Closed-form bounds for rubrene in the Hubbard model

The molecule is C₄₂H₂₈, with the SMILES c1ccc(-c2c3ccccc3c(-c3ccccc3)c3c(-c4ccccc4)c4ccccc4c(-c4ccccc4)c23)cc1. Its 42 carbons, numbered in that order, have one π orbital each, and the 49 bonds are 1–2–…–18, 19–20–…–26, 27–28–…–39, 41–42, 1–42, 4–41, 5–40, 6–11, 12–19, 13–18, 19–40, 20–27, 21–26, 27–32, 33–40 and 34–39. The Hamiltonian is H = −t Σ hᵢⱼ + U Σ nᵢ↑nᵢ↓, where hᵢⱼ = Σσ (c†ᵢσ cⱼσ + h.c.) hops along a bond. Here t = 1 and U = 8, so energies are in units of t.

We bracket E₀, the lowest energy of this finite lattice model with 42 π electrons, from the bond graph and its spectrum. Working figures are rounded, while bounds come from interval arithmetic.

Bounds are rounded outwards (lower ones down, upper ones up), and working figures to the nearest. Gaps and percentages come from the printed bounds.

The graph is bipartite, with the 21 atoms 1, 3, 5, 7, 9, 11, 13, 15, 17, 19, 21, 23, 25, 27, 29, 31, 33, 35, 37, 39 and 41 on one sublattice and 21 on the other, so by Lieb's theorem the ground state has spin 0. Its adjacency matrix A has no zero eigenvalues, and the eigenvalues are ±x, with x = 2.65283, 2.33006, 2.20969, 2.12842, 2 (twice), 1.76740, 1.61164, 1.41421 (twice), 1 (nine times), 0.59890 and 0.20164. Dropping the repulsion gives E₀ ≥ −2Σx ≥ −58.659.

At half filling the repulsion equals 4Σ(nᵢ − 1)². Shared equally among each atom's bonds, it leaves 49 dimers, whose lowest states are singlets at w/2 − √(w²/4 + 4), with w the mean of 8/degree over the two ends.

degrees | bonds | w | energy ≥
2 and 2 | 22 | 4 | −0.8285
2 and 3 | 12 | 10/3 | −0.9368
3 and 3 | 15 | 8/3 | −1.0704

These add up to −45.5246. Give each atom all of its repulsion and half of each hop. Its d neighbours act as one orbital with hopping √d/2, so that star's lowest energy is 2 − √(4 + d). With 28 of degree 2 and 14 of degree 3, E₀ ≥ −28×0.4495 − 14×0.6458 = −21.6272.

Langer and Mattis's bound splits H − 84 by spin, into two copies of Tσ + 2Σsᵢ(nᵢσ − ½), where Tσ is one spin's hopping and sᵢ = 2nᵢ,−σ − 1 = ±1 is conserved. With s the diagonal matrix of those signs, each is at least −½tr√(A² + 4 − 2(As + sA)). Changing sign on one sublattice reverses only the last term, so by concavity it can be dropped:
E₀ ≥ 84 − tr√(A² + 4) ≈ 84 − 2(3.3223 + 3.0707 + 2.9804 + 2.9206 + 2×2.8284 + 2.6690 + 2.5685 + 2×2.4495 + 9×2.2361 + 2.0877 + 2.0101) = −20.6200, and the certified bound is E₀ ≥ −20.620.

For upper bounds, let the two spins fill the negative levels of −A with opposite staggered potentials ±Δ. At Δ = 3.7, with ω = √(x² + Δ²), each eigenvalue ±x contributes −x²/ω to the hopping energy and Δ/ω to the total staggered moment.

x | eigenvalues | ω | x²/ω | Δ/ω
2.65283 | 2 | 4.55275 | 1.54577 | 0.81270
2.33006 | 2 | 4.37255 | 1.24165 | 0.84619
2.20969 | 2 | 4.30961 | 1.13299 | 0.85855
2.12842 | 2 | 4.26851 | 1.06130 | 0.86681
2.00000 | 4 | 4.20595 | 0.95103 | 0.87971
1.76740 | 2 | 4.10045 | 0.76180 | 0.90234
1.61164 | 2 | 4.03576 | 0.64359 | 0.91680
1.41421 | 4 | 3.96106 | 0.50491 | 0.93409
1.00000 | 18 | 3.83275 | 0.26091 | 0.96536
0.59890 | 2 | 3.74816 | 0.09570 | 0.98715
0.20164 | 2 | 3.70549 | 0.01097 | 0.99852

The hopping energy is −23.50768, and the moment per atom is m = 0.928805. Each atom's double occupancy is (1 − mᵢ²)/4, and uneven moments only lower the total, so this spin-density wave's repulsion is at most 84(1 − m²) ≈ 11.53499, and E₀ ≤ −11.972. A self-consistent unrestricted determinant reaches −11.986, with |n↑ − n↓| = 0.94 (1, 2, 3, 7, 8, 9, 10, 14, 15, 16, 17, 18, 22, 23, 24, 25, 26, 28, 29, 30, 31, 35, 36, 37, 38, 39, 41, 42) and 0.91 (4, 5, 6, 11, 12, 13, 19, 20, 21, 27, 32, 33, 34, 40) on the atoms in brackets.

A product of singlets puts the six-electron ground state on the hexagons {1, 2, 3, 4, 41, 42}, {5, 6, 11, 12, 19, 40}, {13, 14, 15, 16, 17, 18}, {21, 22, 23, 24, 25, 26}, {27, 28, 29, 30, 31, 32} and {34, 35, 36, 37, 38, 39} (at most −2.0481 each) and the two-electron one on 7–8 and 9–10 (4 − √20 = −0.4721 each), and leaves one electron on each of atoms 20 and 33. The other 11 bonds average to zero, so E₀ ≤ −13.232.

With the product of singlets, −20.620 ≤ E₀ ≤ −13.232, a gap of 56% of that state's binding energy from separate atoms. Redoing the closed-form constructions at other U, with Δ retuned (to 0, the free determinant, for U ≤ 2), gives:

U | E₀ ≥ | ≤ spin-density wave | ≤ product of singlets | gap to the best of these
0.5 | −53.729 | −53.408 | −47.182 | 0.60%
1 | −49.383 | −48.158 | −42.729 | 2.5%
2 | −42.127 | −37.658 | −34.928 | 12%
4 | −31.850 | −22.557 | −23.669 | 35%
16 | −11.605 | −6.088 | −6.854 | 69%